Cutting a C₁₂H₁₂ hydrocarbon with one hexagon into fragments: lower bounds in the Hubbard model

The molecule is C₁₂H₁₂, with the SMILES C=CC(=C)C(=C)c1ccccc1. Its 12 carbons, numbered in that order, have one π orbital each, and the 12 bonds are 1–2–3–4, 5–6, 7–8–9–10–11–12, 3–5, 5–7 and 7–12. The Hamiltonian is H = −t Σ hᵢⱼ + U Σ nᵢ↑nᵢ↓, where hᵢⱼ = Σσ (c†ᵢσ cⱼσ + h.c.) hops along a bond. Here t = 1 and U = 12, so energies are in units of t.

We bound E₀, the lowest energy of this finite lattice model with 12 π electrons, using interacting pieces of at most six atoms.

Bounds are rounded outwards (lower ones down, upper ones up). Gaps and percentages come from the printed numbers.

From above, the best determinant found, which breaks spin symmetry with |n↑ − n↓| up to 0.99, gives −1.982 and a Lanczos vector of spin 0 over 853,776 determinants gives E₀ ≤ −2.724, with a hopping energy of −5.32. For a lower bound, put xᵢ = nᵢ − 1 and qᵢ = xᵢ²/2. Since Σxᵢ = 0, the on-site terms equal 12Σqᵢ. If H is cut into pieces, E₀ is at least the sum of their lowest eigenvalues, each taken over all electron numbers N and spins S (Anderson's bound).

Start with the stars (an atom and its neighbours). A piece that lies inside a larger one is dropped. Each term is shared equally among those of the nine pieces that contain it. Like pieces share a row.

piece | how many | N, S | energy ≥
−h₁₂ − (1/2)h₂₃ + 12q₁ + 6q₂ + 4q₃ | 1 | 3, 1/2 | −0.4911
−(1/2)(h₂₃ + h₃₅) − h₃₄ + 6q₂ + 4(q₃ + q₅) + 12q₄ | 1 | 4, 1 | −0.6274
−(1/2)(h₃₅ + h₅₇) − h₅₆ + 4(q₃ + q₅) + 12q₆ + 3q₇ | 1 | 4, 1 | −0.6642
−(1/2)(h₅₇ + h₇₈ + h₇,₁₂) + 4(q₅ + q₈ + q₁₂) + 3q₇ | 1 | 4, 1 | −0.5257
−(1/2)(h₇₈ + h₈₉) + 3q₇ + 4(q₈ + q₉) | 2 | 3, 1/2 | −0.3773
−(1/2)(h₈₉ + h₉,₁₀) + 4(q₈ + q₉ + q₁₀) | 3 | 3, 1/2 | −0.3539

So E₀ ≥ −0.4911 − 0.6274 − 0.6642 − 0.5257 − 2×0.3773 − 3×0.3539 = −4.1247. The pieces' ground states disagree: ⟨h₇₈⟩ is 0.65 in {5, 7, 8, 12} but 0.79 in {7, 8, 9} (the symmetry-averaged trial state has 0.44), and ⟨q₇⟩ is 0.018 in {3, 5, 6, 7} but 0.060 in {5, 7, 8, 12} (the trial state has 0.024). Moving a little of a term to the piece where it contributes the higher energy raises the sum.

The next table tunes the shares, then adds a free-electron piece that spans the whole graph (its minimum is −Σ|one-electron levels|), and then lets overlapping pieces trade terms Sᵢ·Sⱼ, xᵢxⱼ and longer hops that cancel in the sum. A linking piece is a bond that those rings miss, with its neighbours if that makes at most six.

pieces | how many | atoms in each | equal | tuned | free piece | trades | gap/hopping energy | seconds
bonds | 12 | 2 | −7.553 | −7.267 | −7.267 | −7.267 | 85% | 1.4
stars | 9 | 3–4 | −4.125 | −3.117 | −3.117 | −3.086 | 6.8% | 3.1
connected triples | 15 | 3 | −4.573 | −3.647 | −3.647 | −3.611 | 17% | 6.3
hexagons with linking pieces | 4 | 5–6 | −3.357 | −2.815 | −2.815 | −2.783 | 1.1% | 31
connected sets of four | 21 | 4 | −4.387 | −2.993 | −2.993 | −2.932 | 3.9% | 25
bonds with all their neighbours | 9 | 4–6 | −3.836 | −2.896 | −2.896 | −2.857 | 2.5% | 24

For the hexagons with linking pieces, the three steps remove 86%, 0% and 5% of the equal shares' gap.

Here is a whole certificate on the hexagons with linking pieces, with the shares from the column “tuned” rounded. A piece's slack is its mean in the trial state less its bound.

piece | copies | N, S | energy ≥ | slack
−h₁₂ − 0.84h₂₃ − 0.62h₃₄ − 0.34h₃₅ + 12q₁ + 11.94q₂ + 7.92q₃ + 6.89q₄ − 0.03q₅ | 1 | 4, 0 or 6, 0 | −0.676 | 0.004
−0.16h₂₃ − 0.38h₃₄ − 0.36(h₃₅ + h₅₆) − 0.18h₅₇ + 0.06q₂ + 4.12q₃ + 5.11q₄ + 4.31q₅ + 4.62q₆ − 0.02q₇ | 1 | 6, 0 | −0.324 | 0.009
−0.3h₃₅ − 0.64h₅₆ − 0.82h₅₇ − 0.5(h₇₈ + h₇,₁₂) − 0.04q₃ + 7.72q₅ + 7.38q₆ + 12.32q₇ + 0.63(q₈ + q₁₂) | 1 | 6, 0 | −0.611 | 0.059
−0.5(h₇₈ + h₇,₁₂) − (h₈₉ + h₉,₁₀ + h₁₀,₁₁ + h₁₁,₁₂) − 0.3q₇ + 11.37(q₈ + q₁₂) + 12(q₉ + q₁₀ + q₁₁) | 1 | 6, 0 | −1.205 | 0.020

So E₀ ≥ −0.676 − 0.324 − 0.611 − 1.205 = −2.816. The slacks add up to 0.092, which is this certificate's gap, and 64% of that lies in the piece on {3, 5, 6, 7, 8, 12}. The best entry in the table of all the cuts gives −2.783 ≤ E₀ ≤ −2.724.